A lower bound worked in full for ClNF⁺, (4e, 4o)

The model geometry is Cs, with these bond lengths in Å: N–F 1.26; N–Cl 1.60. Angle: Cl–N–F 112°. H is the Coulomb Hamiltonian of 4 electrons in the 4 natural orbitals of a ¹A′ CASSCF/def2-TZVP solution, with 14 inner orbitals (12 a′, 2 a″) kept full.

Orbitals (Cs labels; main atomic weights):
1 (a′): σ(N–Cl); N 2p 49%, Cl 3p 45%
2 (a″): π(N–Cl); Cl 3p 68%, N 2p 29%
3 (a″): π*(N–F, N–Cl); N 2p 61%, Cl 3p 29%
4 (a′): σ*(N–Cl); Cl 3p 44%, N 2p 34%

With E_pq = Σ_σ a†_pσ a_qσ, and leaving out the constant energy of the nuclei and inner orbitals, H = Σ h_pq E_pq + ½ Σ (pq|rs)(E_pq E_rs − δ_qr E_ps). The integrals below, rounded to whole millihartrees (mEh), define this finite model, whose lower bounds say nothing about the continuum. Those not related to them by permutation symmetry are zero.
h₁₁ = −2526, h₂₂ = −2244, h₃₃ = −2021, h₄₄ = −1928, h₁₄ = 58, h₂₃ = 30
(11|11) = 584, (22|22) = 477, (33|33) = 540, (44|44) = 620, (11|22) = 466, (11|33) = 494, (11|44) = 586, (22|33) = 457, (22|44) = 483, (33|44) = 521
(12|12) = 26, (13|13) = 20, (14|14) = 168, (23|23) = 146, (24|24) = 27, (34|34) = 30
(11|14) = −62, (11|23) = −43, (12|13) = −7, (12|24) = 6, (12|34) = 22, (13|24) = 11, (13|34) = −13, (14|22) = 8, (14|23) = 124, (14|33) = −89, (14|44) = −72, (22|23) = 24, (23|33) = −81, (23|44) = −42

Enclose its lowest singlet energy E by a trial state and a certificate short enough to check.

Energy bounds are rounded outwards (lower ones down, upper ones up), and floors on eigenvalues and the certificate's constant are rounded down. Gaps come from the printed energies.

The determinant Φ with occupations |2200⟩ has E₀ = 2h₁₁ + 2h₂₂ + (11|11) + (22|22) + 4(11|22) − 2(12|12) = −6667. These orthogonal functions have its spin:
E₃₂E₄₁Φ, with squared norm 4 and coupling to Φ −2(13|24) + 4(14|23) = 474
E₃₂²Φ/2, with coupling to Φ (23|23) = 146, lies −2h₂₂ + 2h₃₃ − (22|22) + (33|33) − 4(11|22) + 4(11|33) + 2(12|12) − 2(13|13) = 633 above it
E₄₁²Φ/2, with coupling to Φ (14|14) = 168
E₃₁²E₄₂²Φ/4, with coupling to Φ 0
On Φ and these, H − E₀ has the lower triangle [0; 474, 4870; 146, 452, 633; 168, 452, 0, 1298; 0, 474, 168, 146, 1953]. The coefficients 1, −0.07, −0.17, −0.1, 0.04 give E ≤ −6667 − 80.3601/1.0601 ≤ −6742.80. Full CI, which is numerically exact, gives E ≤ −6747.183, so the correlation energy E₀ − E is 80.183 mEh.

On 4 electrons, H is a sum over pairs of K = (h + h′)/3 + v, where h and h′ act on the pair's two electrons and v is their repulsion. A singlet has on average 3 singlet and 3 triplet pairs. Each costs at least K's lowest eigenvalue for its spin (the D condition). The normalized pair 11 has 2×(−2526)/3 + 584 = −1100.0, and 12 has (−2526 − 2244)/3 + 466 ± 26. Here are K's blocks, as rounded lower triangles, each with a floor on its eigenvalues that was proved by exact elimination.
Singlet 11, 14, 22, 23, 33, 44: [−1100.0; −60.3, −730.7; 26.0, 8.5, −1019.0; −9.9, 33.0, 48.1, −818.7; 20.0, −18.4, 146.0, −100.4, −807.3; 168.0, −74.5, 27.0, 0, 30.0, −665.3] ≥ −1164.0
Singlet 12, 13, 24, 34: [−1098.0; −40.0, −1001.7; 33.3, 146.0, −880.7; 135.0, −82.7, −32.0, −765.3] ≥ −1165.3
Triplet 12, 13, 24, 34: [−1150.0; −26.0, −1041.7; −21.3, −102.0, −934.7; −113.0, 56.7, −32.0, −825.3] ≥ −1192.6
Triplet 14, 23: [−1066.7; 11.0, −1110.7] ≥ −1113.3
So E ≥ −3×1165.3 − 3×1192.6 = −7073.7, a gap of 407% of the correlation energy.

Holes give the Q condition. The full shell has the Fock elements F₁₁ = −2526 + 584 + 2×466 − 26 + 2×494 − 20 + 2×586 − 168 = 936, F₂₂ = −2244 + 477 + 2×466 − 26 + 2×457 − 146 + 2×483 − 27 = 846, F₃₃ = −2021 + 540 + 2×494 − 20 + 2×457 − 146 + 2×521 − 30 = 1267, F₄₄ = −1928 + 620 + 2×586 − 168 + 2×483 − 27 + 2×521 − 30 = 1647, F₁₄ = −231 and F₂₃ = −190, and the energy tr(h + F) = −4023. Its 4 holes have −F for h and the same repulsion, and form 3 singlet and 3 triplet pairs.
Singlet 11, 14, 22, 23, 33, 44: [−40.0; 21.2, −107.0; 26.0, 8.5, −87.0; −9.9, 33.0, 123.5, −101.3; 20.0, −18.4, 146.0, −25.0, −304.7; 168.0, 7.1, 27.0, 0, 30.0, −478.0] ≥ −537.2
Singlet 12, 13, 24, 34: [−102.0; 13.3, −220.3; 91.0, 146.0, −321.0; 135.0, −25.0, 21.3, −420.3] ≥ −473.5
Triplet 12, 13, 24, 34: [−154.0; 27.3, −260.3; −79.0, −102.0, −375.0; −113.0, −1.0, 21.3, −480.3] ≥ −515.9
Triplet 14, 23: [−443.0; 11.0, −393.3] ≥ −445.4
So E ≥ −4023 − 3×537.2 − 3×515.9 = −7182.3, a gap of 543%.

Subtracting squares first does better. Let γ_pq = ⟨E_pq⟩ and Γ_pq,rs = Σ_στ ⟨a†_pσ a†_qτ a_sτ a_rσ⟩ = Γ_qp,sr = Γ_rs,pq in a real state, so that ⟨H⟩ = Σ h_pq γ_pq + ½ Σ (pr|qs) Γ_pq,rs. ‖B‖² is ⟨B†B⟩ summed over any spin components, P†_pq = a†_p↑a†_q↓ + a†_q↑a†_p↓ (one term if p = q), and σ_pq = a†_p σ a_q with Pauli's matrices.
s₁ = ‖E₂₃ + 0.91E₁₄ + 0.38E₃₂ + 0.26E₄₁‖² = 0.0676γ₁₁ + 0.1444γ₂₂ + γ₃₃ + 0.8281γ₄₄ + 0.8957Γ₁₄,₄₁ + 1.1444Γ₂₃,₃₂ + 0.4732Γ₁₁,₄₄ + 1.2116Γ₁₂,₄₃ + 2.0176Γ₁₃,₄₂ + 0.76Γ₂₂,₃₃
s₂ = ‖P†₁₂ − 0.62P†₁₃ + 0.46P†₂₄ + 0.18P†₃₄‖² = 3.2568 − 1.3844γ₁₁ − 1.2116γ₂₂ − 0.4168γ₃₃ − 0.244γ₄₄ − 0.6968γ₁₄ + 1.0744γ₂₃ + Γ₁₂,₁₂ + Γ₁₂,₂₁ + 0.3844Γ₁₃,₁₃ + 0.3844Γ₁₃,₃₁ + 0.2116Γ₂₄,₂₄ + 0.2116Γ₂₄,₄₂ + 0.0324Γ₃₄,₃₄ + 0.0324Γ₃₄,₄₃ − 1.24Γ₁₂,₁₃ + 0.92Γ₁₂,₂₄ − 1.24Γ₁₂,₃₁ + 0.36Γ₁₂,₃₄ + 0.92Γ₁₂,₄₂ + 0.36Γ₁₂,₄₃ − 0.5704Γ₁₃,₂₄ − 0.2232Γ₁₃,₃₄ − 0.5704Γ₁₃,₄₂ − 0.2232Γ₁₃,₄₃ + 0.1656Γ₂₄,₃₄ + 0.1656Γ₂₄,₄₃
s₃ = ‖P†₂₂ + 0.51P†₂₃ + 0.12P†₃₃ + 0.08P†₁₄‖² = 1.5474 − 0.0064γ₁₁ − 1.2601γ₂₂ − 0.2745γ₃₃ − 0.0064γ₄₄ − 1.1424γ₂₃ + 0.0064Γ₁₄,₁₄ + 0.0064Γ₁₄,₄₁ + 0.5Γ₂₂,₂₂ + 0.2601Γ₂₃,₂₃ + 0.2601Γ₂₃,₃₂ + 0.0072Γ₃₃,₃₃ + 0.16Γ₁₄,₂₂ + 0.0816Γ₁₄,₂₃ + 0.0816Γ₁₄,₃₂ + 0.0192Γ₁₄,₃₃ + 1.02Γ₂₂,₂₃ + 0.12Γ₂₂,₃₃ + 0.1224Γ₂₃,₃₃
s₄ = ‖σ₄₄ + 0.96σ₁₁‖² = 2.7648γ₁₁ + 3γ₄₄ − 2.7648Γ₁₁,₁₁ − 1.92Γ₁₄,₁₄ − 3.84Γ₁₄,₄₁ − 3Γ₄₄,₄₄
s₅ = ‖P†₁₁ + 0.97P†₂₂ + 0.26P†₃₃ + 0.15P†₄₄‖² = 2.031 − γ₁₁ − 0.9409γ₂₂ − 0.0676γ₃₃ − 0.0225γ₄₄ + 0.5Γ₁₁,₁₁ + 0.47045Γ₂₂,₂₂ + 0.0338Γ₃₃,₃₃ + 0.01125Γ₄₄,₄₄ + 0.97Γ₁₁,₂₂ + 0.26Γ₁₁,₃₃ + 0.15Γ₁₁,₄₄ + 0.2522Γ₂₂,₃₃ + 0.1455Γ₂₂,₄₄ + 0.039Γ₃₃,₄₄
s₆ = ‖P†₁₁ − 0.24P†₁₄ + 0.15P†₄₄‖² = 1.1377 − 1.0576γ₁₁ − 0.0801γ₄₄ + 0.552γ₁₄ + 0.5Γ₁₁,₁₁ + 0.0576Γ₁₄,₁₄ + 0.0576Γ₁₄,₄₁ + 0.01125Γ₄₄,₄₄ − 0.48Γ₁₁,₁₄ + 0.15Γ₁₁,₄₄ − 0.072Γ₁₄,₄₄
s₇ = ‖E₁₄ − 0.28E₃₃ + 0.17E₃₂ + 0.11E₄₁‖² = 0.0121γ₁₁ + 0.0289γ₂₂ + 0.0784γ₃₃ + γ₄₄ − 0.0952γ₂₃ + 1.0121Γ₁₄,₄₁ + 0.0289Γ₂₃,₃₂ + 0.0784Γ₃₃,₃₃ + 0.22Γ₁₁,₄₄ + 0.34Γ₁₂,₄₃ + 0.0374Γ₁₃,₄₂ − 0.6216Γ₁₃,₄₃ − 0.0952Γ₂₃,₃₃
s₈ = ‖E₂₄ + 0.64E₁₃ − 0.24E₂₁‖² = 0.0576γ₁₁ + 0.4096γ₃₃ + γ₄₄ − 0.48γ₁₄ + 0.0576Γ₁₂,₂₁ + 0.4096Γ₁₃,₃₁ + Γ₂₄,₄₂ − 0.3072Γ₁₁,₂₃ − 0.48Γ₁₂,₂₄ + 1.28Γ₁₄,₃₂
s₉ = ‖E₃₄ + 0.68E₂₁ − 0.67E₁₂ − 0.52E₄₃‖² = 0.4624γ₁₁ + 0.4489γ₂₂ + 0.2704γ₃₃ + γ₄₄ + 0.9113Γ₁₂,₂₁ + 1.2704Γ₃₄,₄₃ − 0.9112Γ₁₁,₂₂ + 2.0568Γ₁₃,₂₄ − 2.0472Γ₁₄,₂₃ − 1.04Γ₃₃,₄₄
s₁₀ = ‖P†₁₃ + 0.54P†₁₂ + 0.16P†₂₄‖² = 2.6344 − 1.2916γ₁₁ − 0.3172γ₂₂ − γ₃₃ − 0.0256γ₄₄ − 0.1728γ₁₄ − 1.08γ₂₃ + 0.2916Γ₁₂,₁₂ + 0.2916Γ₁₂,₂₁ + Γ₁₃,₁₃ + Γ₁₃,₃₁ + 0.0256Γ₂₄,₂₄ + 0.0256Γ₂₄,₄₂ + 1.08Γ₁₂,₁₃ + 0.1728Γ₁₂,₂₄ + 1.08Γ₁₂,₃₁ + 0.1728Γ₁₂,₄₂ + 0.32Γ₁₃,₂₄ + 0.32Γ₁₃,₄₂

In ⟨H⟩ − 125s₁ − 32s₂ − 124s₃ − 24.1s₄ − 45s₅ − 195.8s₆ − 220s₇ − 46.4s₈ − 22s₉ − 25.8s₁₀, these coefficients change:
constant: −3.2568×32 − 1.5474×124 − 2.031×45 − 1.1377×195.8 − 2.6344×25.8 ≥ −678.22
γ₁₁: −2526 − 0.0676×125 + 1.3844×32 + 0.0064×124 − 2.7648×24.1 + 45 + 1.0576×195.8 − 0.0121×220 − 0.0576×46.4 − 0.4624×22 + 1.2916×25.8 ≈ −2286.09
γ₂₂: −2244 − 0.1444×125 + 1.2116×32 + 1.2601×124 + 0.9409×45 − 0.0289×220 − 0.4489×22 + 0.3172×25.8 ≈ −2032.74
γ₃₃: −2021 − 125 + 0.4168×32 + 0.2745×124 + 0.0676×45 − 0.0784×220 − 0.4096×46.4 − 0.2704×22 + 25.8 ≈ −2111.98
γ₄₄: −1928 − 0.8281×125 + 0.244×32 + 0.0064×124 − 3×24.1 + 0.0225×45 + 0.0801×195.8 − 220 − 46.4 − 22 + 0.0256×25.8 ≈ −2366.25
γ₁₄: 116 + 0.6968×32 − 0.552×195.8 + 0.48×46.4 + 0.1728×25.8 ≈ 56.95
γ₂₃: 60 − 1.0744×32 + 1.1424×124 + 0.0952×220 + 1.08×25.8 ≈ 216.08
Γ₁₁,₁₁: 292 + 2.7648×24.1 − 0.5×45 − 0.5×195.8 ≈ 238.23
Γ₁₂,₁₂: 466 − 32 − 0.2916×25.8 ≈ 426.48
Γ₁₂,₂₁: 26 − 32 − 0.0576×46.4 − 0.9113×22 − 0.2916×25.8 ≈ −36.24
Γ₁₃,₁₃: 494 − 0.3844×32 − 25.8 ≈ 455.9
Γ₁₃,₃₁: 20 − 0.3844×32 − 0.4096×46.4 − 25.8 ≈ −37.11
Γ₁₄,₁₄: 586 − 0.0064×124 + 1.92×24.1 − 0.0576×195.8 ≈ 620.2
Γ₁₄,₄₁: 168 − 0.8957×125 − 0.0064×124 + 3.84×24.1 − 0.0576×195.8 − 1.0121×220 ≈ −86.15
Γ₂₂,₂₂: 238.5 − 0.5×124 − 0.47045×45 ≈ 155.33
Γ₂₃,₂₃: 457 − 0.2601×124 ≈ 424.75
Γ₂₃,₃₂: 146 − 1.1444×125 − 0.2601×124 − 0.0289×220 ≈ −35.66
Γ₂₄,₂₄: 483 − 0.2116×32 − 0.0256×25.8 ≈ 475.57
Γ₂₄,₄₂: 27 − 0.2116×32 − 46.4 − 0.0256×25.8 ≈ −26.83
Γ₃₃,₃₃: 270 − 0.0072×124 − 0.0338×45 − 0.0784×220 ≈ 250.34
Γ₃₄,₃₄: 521 − 0.0324×32 ≈ 519.96
Γ₃₄,₄₃: 30 − 0.0324×32 − 1.2704×22 ≈ 1.01
Γ₄₄,₄₄: 310 + 3×24.1 − 0.01125×45 − 0.01125×195.8 ≈ 379.59
Γ₁₁,₁₄: −124 + 0.48×195.8 ≈ −30.02
Γ₁₁,₂₂: 26 − 0.97×45 + 0.9112×22 ≈ 2.4
Γ₁₁,₂₃: −14 + 0.3072×46.4 ≈ 0.25
Γ₁₁,₃₃: 20 − 0.26×45 = 8.3
Γ₁₁,₄₄: 168 − 0.4732×125 − 0.15×45 − 0.15×195.8 − 0.22×220 = 24.33
Γ₁₂,₁₃: −86 + 1.24×32 − 1.08×25.8 ≈ −74.18
Γ₁₂,₂₄: 12 − 0.92×32 + 0.48×46.4 − 0.1728×25.8 ≈ 0.37
Γ₁₂,₃₁: −14 + 1.24×32 − 1.08×25.8 ≈ −2.18
Γ₁₂,₃₄: 22 − 0.36×32 = 10.48
Γ₁₂,₄₂: 16 − 0.92×32 − 0.1728×25.8 ≈ −17.9
Γ₁₂,₄₃: 248 − 1.2116×125 − 0.36×32 − 0.34×220 = 10.23
Γ₁₃,₂₄: 44 + 0.5704×32 − 2.0568×22 − 0.32×25.8 ≈ 8.75
Γ₁₃,₃₄: −26 + 0.2232×32 ≈ −18.86
Γ₁₃,₄₂: 248 − 2.0176×125 + 0.5704×32 − 0.0374×220 − 0.32×25.8 ≈ −2.43
Γ₁₃,₄₃: −178 + 0.2232×32 + 0.6216×220 ≈ −34.11
Γ₁₄,₂₂: 12 − 0.16×124 = −7.84
Γ₁₄,₂₃: 44 − 0.0816×124 + 2.0472×22 = 78.92
Γ₁₄,₃₂: 22 − 0.0816×124 − 1.28×46.4 ≈ −47.51
Γ₁₄,₃₃: −26 − 0.0192×124 ≈ −28.38
Γ₁₄,₄₄: −144 + 0.072×195.8 ≈ −129.9
Γ₂₂,₂₃: 48 − 1.02×124 = −78.48
Γ₂₂,₃₃: 146 − 0.76×125 − 0.12×124 − 0.2522×45 ≈ 24.77
Γ₂₂,₄₄: 27 − 0.1455×45 ≈ 20.45
Γ₂₃,₃₃: −162 − 0.1224×124 + 0.0952×220 ≈ −156.23
Γ₂₄,₃₄: −84 − 0.1656×32 ≈ −89.3
Γ₂₄,₄₃: −0.1656×32 ≈ −5.3
Γ₃₃,₄₄: 30 − 0.039×45 + 1.04×22 ≈ 51.13
Sharing each, unrounded, among its equal moments gives new integrals, and a new K.
Singlet 11, 14, 22, 23, 33, 44: [−1047.60; −7.80, −1016.73; 2.40, −5.54, −1044.50; 0.18, 15.70, −4.56, −992.49; 8.30, −20.07, 24.77, −59.54, −907.31; 24.33, −78.43, 20.45, 0, 51.13, −818.32] ≥ −1050.76
Singlet 12, 13, 24, 34: [−1049.38; −2.17, −1047.23; 0.73, 3.16, −1017.59; 10.36, −16.99, −11.29, −971.77] ≥ −1050.90
Triplet 12, 13, 24, 34: [−976.89; 0.01, −973.02; −0.36, 5.59, −963.93; 0.13, −1.87, −5.99, −973.80] ≥ −977.00
Triplet 14, 23: [−844.43; 63.22, −921.17] ≥ −956.76
So E ≥ −678.22 − 3×1050.90 − 3×977.00 = −6761.92, a gap of 18%, and with the short trial state −6761.92 ≤ E ≤ −6742.80.

What each square buys, with the weights optimized afresh each time:
square | E ≥ with those up to it | E ≥ with all but it
s₁ | −6951 | −6941.3
s₂ | −6931.7 | −6794.7
s₃ | −6892.3 | −6865.0
s₄ | −6858.9 | −6836.7
s₅ | −6837.9 | −6806.6
s₆ | −6820.5 | −6823.3
s₇ | −6782.0 | −6820.0
s₈ | −6775.1 | −6780.4
s₉ | −6773.3 | −6773.9
s₁₀ | −6760.5 | −6773.3

A semidefinite program over all squares of aa, a†a† and a†a (DQG) certifies −6750.22 (a gap of 3.8%, in 0.05 s). Adding T1 and T2′, the sums of two squares of cubic operators whose three-electron terms cancel, gives −6747.566 (a gap of 0.48%, in 0.1 s).